Is there a bond in the 2pσ state of an electron and the charges 1 and 1/3?

An electron in ℝ³ has H = −½Δ − 1/r_A − 1/(3r_B) in atomic units, with A and B fixed R apart. In ξ = (r_A+r_B)/R and η = (r_B−r_A)/R, the level that becomes 2p in the united atom, 2pσ, has axial angular momentum m = 0, no node in ξ and one node in η. With its energy E(R), does W = E + 1/(3R) have a well, or dip under its limit at infinite R?

Bounds are rounded outwards (lower ones down, upper ones up), with the well's depth rounded down and distances after "good to" up. The percentage comes from the printed numbers.

1sσ and 2pσ never cross, so at large R they end at −1/2 (n = 1 on A) and −1/8 (n = 2 on A), 2pσ with parabolic numbers n₁ = 0, n₂ = 1. There W ≈ −1/8 − 1/R² − 2/R³ (uncertified), which attracts at long range through the n = 2 state's dipole in the field of charge 1/3.

With E = −2p²/R², 2r_Ar_B(H−E) is the sum of X = −∂(ξ²−1)∂ + p²(ξ²−1) − (4/3)Rξ on ξ > 1 and Y = −∂(1−η²)∂ + p²(1−η²) − (2/3)Rη on |η| < 1. X's lowest eigenvalue α and Y's second β grow with p and cancel at the level, so 2pσ lies above a trial energy exactly when α + β > 0 there. On Laguerre and Legendre series, X and Y are diagonal plus a sum of squares. Dropping the squares beyond a cut gives exact floors under α and β, and zeroing the coefficients beyond it gives ceilings.
An uncertified scan of the curve suggests three distances, and their energies the trial value W = −0.168, where p² = (1/6)R + 0.084R²:
R = 4, p² ≈ 2.0107: α ≥ −3.51 and β ≥ 3.53, so α + β ≥ 0.02.
R = 5, p² ≈ 2.9333: α ≤ −4.31 and β ≤ 4.28, so α + β ≤ −0.03.
R = 6, p² ≈ 4.0240: α ≥ −5.11 and β ≥ 5.13, so α + β ≥ 0.02.
So W is under −0.168 at 5 but above it at 4 and 6, and has a minimum between. Shorter cuts at N Laguerre and L Legendre terms show how many that takes:
N | L | W(4) ≥ | W(5) ≤ | W(6) ≥ | well? | time
2 | 3 | −0.2029 | −0.1646 | −0.1928 | undecided | 4 ms
2 | 5 | −0.1664 | −0.1698 | −0.1683 | yes | 4 ms
2 | 7 | −0.1662 | −0.1699 | −0.1669 | yes | 4 ms

Closer triples narrow it. W(4.8) is at least 0.00031 under W(4.6) and 1.5×10⁻⁶ under W(5). W(4.9) is at least 1.0×10⁻⁶ under W(4.88) and 1.7×10⁻⁶ under W(4.92). W(4.898) is at least 5.0×10⁻⁹ under W(4.896) and 2.3×10⁻⁸ under W(4.9). So a minimum lies within 0.002 of 4.898, where W ≤ −0.1699.

Here are more enclosures along 2pσ. The kinetic energy T, and W's slope, which the virial theorem gives as −(W+T)/R from unrounded values, are uncertified.
R | E | W + 1/8 | T | slope
2.9 | [−0.2563, −0.2562] | [−0.0164, −0.0162] | 0.257 | −0.040
3.9 | [−0.2505, −0.2504] | [−0.0401, −0.0399] | 0.210 | −0.012
4.8 | [−0.2394, −0.2393] | [−0.0450, −0.0448] | 0.173 | −0.0007
6.1 | [−0.2211, −0.2210] | [−0.0415, −0.0413] | 0.136 | 0.0050
7.8 | [−0.1992, −0.1991] | [−0.0315, −0.0313] | 0.109 | 0.0061
12 | [−0.1645, −0.1644] | [−0.0118, −0.0116] | 0.102 | 0.0029
15 | [−0.1533, −0.1532] | [−0.0061, −0.0059] | 0.114 | 0.0011

To cover the gaps between these points, note that the product RE falls as R grows, with slope −T. So a floor under E at R keeps W ≥ −0.21 inwards as far as (RE + 1/3)/(−0.21):
E(15) ≥ −0.154 gives RW ≥ −2.31 + 1/3, good to 9.5.
E(9.5) ≥ −0.182 gives RW ≥ −1.729 + 1/3, good to 6.7.
E(6.7) ≥ −0.213 gives RW ≥ −1.4271 + 1/3, good to 5.3.
E(5.3) ≥ −0.233 gives RW ≥ −1.2349 + 1/3, good to 4.3.
E(4.3) ≥ −0.246 gives RW ≥ −1.0578 + 1/3, good to 3.45.
E(3.45) ≥ −0.255 gives RW ≥ −0.87975 + 1/3, good to 2.61.
E(2.61) ≥ −0.256 gives RW ≥ −0.66816 + 1/3, good to 1.6.
E(1.6) ≥ −0.243 gives RW ≥ −0.3888 + 1/3, good to 0.3.
E(0.3) ≥ −0.224 gives RW ≥ −0.0672 + 1/3, good to 0.
That is 9 steps. W ≥ −0.178 takes 21 steps (0.1 s). W ≥ −0.171 takes 58 steps (0.2 s).

So the least W for R ≤ 15 is in [−0.171, −0.1699], a gap of 2.4% of the depth 0.0449 that comes next. 2pσ is bound by at least 0.0449 hartree (1.2 eV) against −1/8. Multiplying both charges by t, at R/t, multiplies E by t² and the repulsion by t³, so it stays bound for t < 1 + 0.0449×4.898/(1/3), which is at least 1.65.